Two-dimensional Be₂⁷⁺ at a bond length of 4, odd in x and z: from a local energy fitted at a few configurations to a proof

An electron moves in the xz plane around two fixed nuclei on the z axis: A, of charge 4, at z = −2, and B, of charge 4, at z = 2. Its distances are a from A and b from B. E is the lowest level that is odd in x and z. In atomic units, without the constant Coulomb energy between A and B,
  H = −∇²/2 + V, with V = −4/a − 4/b.
A large variational calculation gives E ≈ −4.55141 (computed), and the continuum for this symmetry starts at 0. The task is to prove a lower bound without a basis set.

Use the elliptic coordinates λ = (a + b)/4 and μ = (a − b)/4, and let p = λ² − μ², so that λ ≥ 1, −1 ≤ μ ≤ 1 and V = −4λ/p. The lowest state is unique and has no nodes beyond those that its symmetry forces, so it is χ times a function of λ and μ that is even in μ, where χ = xz. As ∇²χ = 0, ∇²(χf) = χΔf, where Δf = ∇²f + 2∇χ·∇f/χ. Then
  |∇λ|² = (λ² − 1)/(4p), |∇μ|² = (1 − μ²)/(4p), ∇λ·∇μ = 0, Δλ = 5λ/(4p) − 1/(2λp), Δμ = 1/(2μp) − 5μ/(4p).

The local energy of φ = χ exp(−S) is
  W = Hφ/φ = V + ΔS/2 − |∇S|²/2.
For any state ψ of this form, integration by parts gives ⟨ψ|H − W|ψ⟩ = ∫|∇ψ − ψ∇φ/φ|²/2 ≥ 0, so E ≥ inf W (Barta's inequality). Here S must be finite inside the region. It may have cusps, but no kink across a line, which would add a delta function to W. It is easy to choose the coefficients that maximize the lowest W on a sample of configurations, but that proves nothing, since the optimum tends to push W down wherever it is not sampled. So minimize W numerically to find a counterexample, a simple configuration where W is lower, add it to the sample, and optimize again. The coefficients are rounded one at a time, optimizing the rest again. Rounding can lower W a little. The final bound is a round number just below inf W, and its gap to E comes from the printed numbers. Where W can diverge, the constraint is that its leading coefficient is not negative. Limits are for ε → 0⁺.

Take S = αλ + βμ² + γ/λ + δ(ln(2 + μ) + ln(2 − μ)), for which
  W = γ(λ² − 1)/(4λ³p) + γ/(4λ³p) − (2α + 5γ)/(8λp) + β(1 − μ²)/(4p) + β/(2p) + (5α − 32)λ/(8p) − 5βμ²/(4p) + δ/(4μp(2 + μ)) − 5δμ/(8p(2 + μ)) − δ(1 − μ²)/(8p(2 + μ)²) − δ/(4μp(2 − μ)) + 5δμ/(8p(2 − μ)) − δ(1 − μ²)/(8p(2 − μ)²) − (α − γ/λ²)²(λ² − 1)/(8p) − (1 − μ²)(2βμ + δ/(2 + μ) − δ/(2 − μ))²/(8p).
The last three terms of S were picked by scanning about 14 simple ones, with constants sized from the variational wave function. That scan already optimized S over all configurations, and proved E ≥ −4.601 with
  S = 6.056λ − 4.774μ² − 0.41/λ − 8(ln(2 + μ) + ln(2 − μ)).
Here the coefficients are found again from a sample, and the known optimum's gap to E sets how finely to round, and when to stop.

Begin with a sample of typical configurations, drawn at random from the variational wave function and moved to the nearest points of a coarse grid:
  λ = 1.04, μ = 1 (on the axis, 0.080 from B): W ≈ −50.9804 + 5.0198α − 9.19118β − 4.41883γ + 3.06373δ − (0.353553α − 0.32688γ)²
  λ = 1.1, μ = 1 (on the axis, 0.20 from B): W = −α²/8 + 25αγ/121 − 1250γ²/14641 + 675α/308 − 25β/7 − 125γ/77 + 25δ/21 − 440/21
  λ = 1.4, μ = 1 (on the axis, 0.80 from B): W ≈ −5.8333 + 0.72545α − 0.78125β − 0.27902γ + 0.26042δ − (0.35355α − 0.18038γ)²
  λ = 1.1, μ = 0.5 (1.2 from B): W ≈ −4.583 + 0.4794α + 0.3906β − 0.3551γ − 0.1111δ − (0.1654α − 0.1367γ)² − (0.3125β − 0.08333δ)²
  λ = 1.2, μ = 1 (on the axis, 0.40 from B): W = −α²/8 + 25αγ/144 − 625γ²/10368 + 325α/264 − 75β/44 − 125γ/176 + 25δ/44 − 120/11

Round 1. The best coefficients for the sample are about δ = 110, γ = 7.4, β = 30.8 and α = 11.82, and the lowest W in it is then −2.835. That is above the computed E, so W must be lower somewhere else.
A counterexample is λ = 1/ε + 1, μ = 0 (far away, in the midplane), where
  W → −α²/8.
With these coefficients that is −17.5. Add it to the sample.

Round 2. The best coefficients for the sample are about δ = 82, γ = −2, β = 23.32 and α = 4.83, and the lowest W in it is then −2.916. That is above the computed E, so W must be lower somewhere else.
A counterexample is λ = 1, μ = 0.9 (between A and B, 0.20 from B), where
  W ≈ −21.053 + 1.9737α − 2.4474β − 1.9737γ + 0.7274δ − (0.6364β − 0.1995δ)².
With these coefficients that is −7.30. Add it to the sample.

Round 3. The best coefficients for the sample are about δ = 89, γ = −6, β = 25.04 and α = 3.07, and the lowest W in it is then −3.018. That is above the computed E, so W must be lower somewhere else.
A counterexample is λ = 1.1, μ = 0.9 (0.40 from B), where
  W ≈ −11 + 1.1506α − 1.1625β − 0.85227γ + 0.34552δ − (0.25617α − 0.21171γ)² − (0.43861β − 0.13749δ)².
With these coefficients that is −6.52. Add it to the sample.

Round 4. The best coefficients for the sample are about δ = −5.5, γ = −0.88, β = −4.31 and α = 5.99, and the lowest W in it is then −4.496. That is above the computed E, so W must be lower somewhere else.
A counterexample is λ = 1.2, μ = 0.8 (0.80 from B), where
  W ≈ −6 + 0.67708α − 0.2625β − 0.39063γ + 0.06537δ − (0.2622α − 0.18208γ)² − (0.37947β − 0.11294δ)².
With these coefficients that is −4.853. Add it to the sample.

Round 5. The best coefficients for the sample are about δ = −7.3, γ = −0.38, β = −4.55 and α = 6.057, and the lowest W in it is then −4.594.
A counterexample is λ = 1, μ = 0.83 (between A and B, 0.34 from B), where
  W ≈ −12.8576 + 1.2054α − 0.9108β − 1.2054γ + 0.243657δ − (0.586899β − 0.177252δ)².
With these coefficients that is −4.628. Add it to the sample.

Round 6. The best coefficients for the sample are about δ = −6.9, γ = −0.4, β = −4.41 and α = 6.063, and the lowest W in it is then −4.596.
A counterexample is λ = 6, μ = 1 (on the axis, 10 from B), where
  W = −α²/8 + αγ/144 − γ²/10368 + 89α/840 − 3β/140 − γ/560 + δ/140 − 24/35.
With these coefficients that is −4.609. Add it to the sample.

Round 7. The best coefficients for the sample are about δ = −7, γ = −0.41, β = −4.443 and α = 6.052, and the lowest W in it is then −4.596.
A counterexample is λ = 1.1, μ = 0.83 (0.54 from B), where
  W ≈ −8.4437 + 0.88318α − 0.54375β − 0.65421γ + 0.14546δ − (0.22444α − 0.18549γ)² − (0.45347β − 0.13696δ)².
With these coefficients that is −4.606. Add it to the sample.

Round 8. The best coefficients for the sample are about δ = −8.6, γ = −0.4, β = −4.976 and α = 6.053, and the lowest W in it is then −4.598.
A counterexample is λ = 1.04, μ = 0.8 (0.48 from B), where
  W ≈ −9.4203 + 0.92757α − 0.47554β − 0.81652γ + 0.11842δ − (0.15198α − 0.14051γ)² − (0.51075β − 0.15201δ)².
With these coefficients that is −4.607. Add it to the sample.

Round 9. The best coefficients for the sample are about δ = −8.1, γ = −0.41, β = −4.81 and α = 6.055, and the lowest W in it is then −4.599.
No configuration is much lower now. With S = 6.055λ − 4.81μ² − 0.41/λ − 8.1(ln(2 + μ) + ln(2 − μ)), the inequality W ≥ −4.604, with its denominators cleared, was verified rigorously for all configurations by Bernstein subdivision. That proves E ≥ −4.604, which leaves a gap of 0.053 to the computed E. This bound is worse than the −4.601 that the scan had already proved. Without rounding, the lowest W in the sample could reach −4.598 (computed). So no coefficients can give more than about that, and the rest of the gap needs more terms.